Blume–Emery–Griffiths model on the two-layer bcc(110) film, with J₁, J₁′, J₂, K₁, h and D

The infinite two-layer bcc(110) film consists of the integer points (x, y, z) with z = 0 or 1 and x + y + z even, with metric R² = x² + 2y² + 2z². Each site has a spin S = 0 or ±1, and H = Σ J SᵢSⱼ + Σ K Sᵢ²Sⱼ² + Σ D Sᵢ² − Σ h Sᵢ, counting each pair once, with couplings labelled by symmetry class.

class | R² | example | pairs per site
1 | 3 | (0,0,0) to (1,1,0), Δz = 0 | 2
1′ | 3 | (0,0,0) to (1,0,1), Δz = ±1 | 1
2 | 4 | (0,0,0) to (0,1,1), Δz = ±1 | 1

Bound the ground-state energy per site, E₀, for (J₁, J₁′, J₂, K₁, h, D) = (3, −1, 1, 3, 4, 3), (3, 1, −1, 1, 12, 1) and (4, 1, 3, −2, 9, 7).

With spatial averages M = ⟨S⟩, Q = ⟨S²⟩, C = ⟨SᵢSⱼ⟩ and X = ⟨Sᵢ²Sⱼ²⟩, the energy per site is E = 2J₁C₁ + J₁′C₁′ + J₂C₂ + 2K₁X₁ − hM + DQ. An inequality that holds in every state of a small cluster can be averaged over all the cluster's symmetry images. That makes it a linear constraint on these moments in any configuration, periodic or not. Below, a, b, c, … are the values on a cluster's sites, in order, and brackets give the classes of their pairs. Each step adds a constraint that the last optimum violates, and minimizes E again. The steps were picked from a wider search, with the final certificate known.

For (3, −1, 1, 3, 4, 3), E = −4M + 3Q + 6C₁ − C₁′ + C₂ + 6X₁. Term by term, E ≥ −12 at the moments (M, Q, C₁, C₁′, C₂, X₁) = (1, 0, −1, 1, −1, 0).
On the site a (0,0,0), the integer N = a has ⟨N⟩ = M and ⟨N²⟩ = Q, so N(N−1) ≥ 0 gives L₁ = −M + Q ≥ 0. It was −1 at the last optimum; now linear programming gives E ≥ −9 at (1, 1, −1, 1, −1, 0).
On (0,0,0), (1,1,0) [in class 1], (a+b)(a+b−1) ≥ 0 gives L₂ = −M + Q + C₁ ≥ 0. It was −1; now E ≥ −5 at (0, 1, −1, 1, −1, 0).
On the sites of L₂, ab + a²b² ≥ 0 in all 3² states, so L₃ = C₁ + X₁ ≥ 0. It was −1; now E ≥ −3 at (1, 1, 0, 1, −1, 0).
On (0,0,0), (0,1,1) [in class 2], (a+b)(a+b−1) ≥ 0 gives L₄ = −M + Q + C₂ ≥ 0. It was −1; now E ≥ −2 at (1, 1, 0, 1, 0, 0).
On the sites of L₂, (a+b−1)(a+b−2) ≥ 0 gives L₅ = 1 − 3M + Q + C₁ ≥ 0. It was −1; now E ≥ −3/2 at (1/2, 1/2, 0, 1, 0, 0).
On (0,0,0), (1,0,1) [in class 1′], (a−b)(a−b−1) ≥ 0 gives L₆ = Q − C₁′ ≥ 0. It was −1/2; now E ≥ −1 at (2/3, 1, 0, 1, −1/3, 0).
The certificate is E + 1 = 5L₃ + L₄ + L₅ + L₆ + X₁, in which no term is negative. From above, a search of periodic cells suggests S = +1 where y ≡ 0 mod 2; otherwise S = 0 (4-site cell). Per cell SᵢSⱼ sums to 0 over 8, 2 over 4 and 0 over 4 pairs, and the moments are (1/2, 1/2, 0, 1/2, 0, 0), so E₀ = −1.
Relative to the ordering energy (a uniformly random configuration’s energy minus this one’s), 14/3 + 1 = 17/3, the gap went 194%, 141%, 71%, 35%, 18%, 8.8%, 0, and dropping one constraint reopens it to 71% (L₃), 18% (L₄), 18% (L₅) or 8.8% (L₆). The simpler choice of S = 0 everywhere has moments (0, 0, 0, 0, 0, 0), so the certificate's nonzero term is L₅ = 1, and it lies 1 above the lower bound.

For (3, 1, −1, 1, 12, 1), E = −12M + Q + 6C₁ + C₁′ − C₂ + 2X₁. With L₁ to L₆, E ≥ −9 at (2/3, 1, 0, −1, 1, 0).
On the sites of L₆, (a+b)(a+b−1) ≥ 0 gives L₇ = −M + Q + C₁′ ≥ 0. It was −2/3; now E ≥ −17/2 at (1/2, 1, −1/2, −1/2, 1, 1/2).
On the sites of L₂, −a² − b² + a²b² ≥ −1 in all 3² states, so L₈ = 1 − 2Q + X₁ ≥ 0. It was −1/2; now E ≥ −15/2 at (1/2, 1, −1/2, −1/2, 1, 1).
On the sites of L₂, −a − b + a² + b² + ab − a²b² ≥ 0 in all 3² states, so L₉ = −2M + 2Q + C₁ − X₁ ≥ 0. It was −1/2; now E ≥ −13/2 at (1/2, 1/2, 0, 0, 1, 0).
On the sites of L₄, (a−b)(a−b−1) ≥ 0 gives L₁₀ = Q − C₂ ≥ 0. It was −1/2; now E ≥ −6 at (1/2, 1/2, 0, 0, 1/2, 0).
The certificate is E + 6 = 2L₂ + L₅ + L₇ + 5L₈ + 3L₉ + L₁₀. Take S = +1 where x ≡ 0 mod 2; otherwise S = 0 (4-site cell). Per cell SᵢSⱼ sums to 0 over 8, 0 over 4 and 2 over 4 pairs, which matches the optimum, so E₀ = −6.
Relative to the ordering energy, 14/9 + 6 = 68/9, the gap went 40%, 33%, 20%, 6.6%, 0, and dropping one constraint reopens it to 13% (L₇), 33% (L₈), 20% (L₉) or 6.6% (L₁₀). Dropping just L₂ or L₅ costs nothing. For general couplings the multipliers are (4J₁ + J₂ + 4K₁ − h + D)/2 on L₂, (J₂ + 4K₁ + h + D − 4J₁ − 2J₁′)/2 on L₅, J₁′ on L₇, 2J₁ + J₁′ − J₂ − 2K₁ − D on L₈, 2J₁ + J₁′ − J₂ − 4K₁ − D on L₉ and −J₂ on L₁₀. Varying h alone, the proof holds for 10 ≤ h ≤ 16. Below 10 the structure is beaten by S = −1 where x ≡ 0 mod 2; otherwise S = +1 (4-site cell), with moments (0, 1, −1, −1, 1, 1).

For (4, 1, 3, −2, 9, 7), E = −9M + 7Q + 8C₁ + C₁′ + 3C₂ − 4X₁. With L₁ to L₁₀, E ≥ −9 at (0, 1, −1, −1, −1, 1).
On the triangle a (0,0,0), b (1,1,0), c (1,0,1) [ab in class 1; ac in 1′; bc in 2], (a+2b+c)(a+2b+c−1) ≥ 0 gives L₁₁ = −2M + 3Q + 2C₁ + C₁′ + 2C₂ ≥ 0. It was −2; now E ≥ −7 at (0, 1, −1, 1, −1, 1).
The certificate is E + 7 = 6L₂ + L₄ + L₁₁ + 3(1 − Q) + 4(1 − X₁). Take S = −1 where y ≡ 0 mod 2; otherwise S = +1 (4-site cell). Per cell SᵢSⱼ sums to −8 over 8, 4 over 4 and −4 over 4 pairs, which matches the optimum, so E₀ = −7.
Relative to the ordering energy, 26/9 + 7 = 89/9, the gap went 20%, 0, and dropping one constraint reopens it to 20% (L₁₁). Dropping just L₂ or L₄ costs nothing. For general couplings the multipliers are 4J₁ − 4J₁′ + J₂ − h on L₂, J₂ − 2J₁′ on L₄, 2J₁′ + h − 2J₁ − J₂ on L₉, J₁′ on L₁₁, J₁′ + h − D on (1 − Q) and 2J₁ − 2J₁′ + J₂ − 2K₁ − h on (1 − X₁). Varying h alone, the proof holds for 9 ≤ h ≤ 13.

The searches whose results were kept took 0.3 s.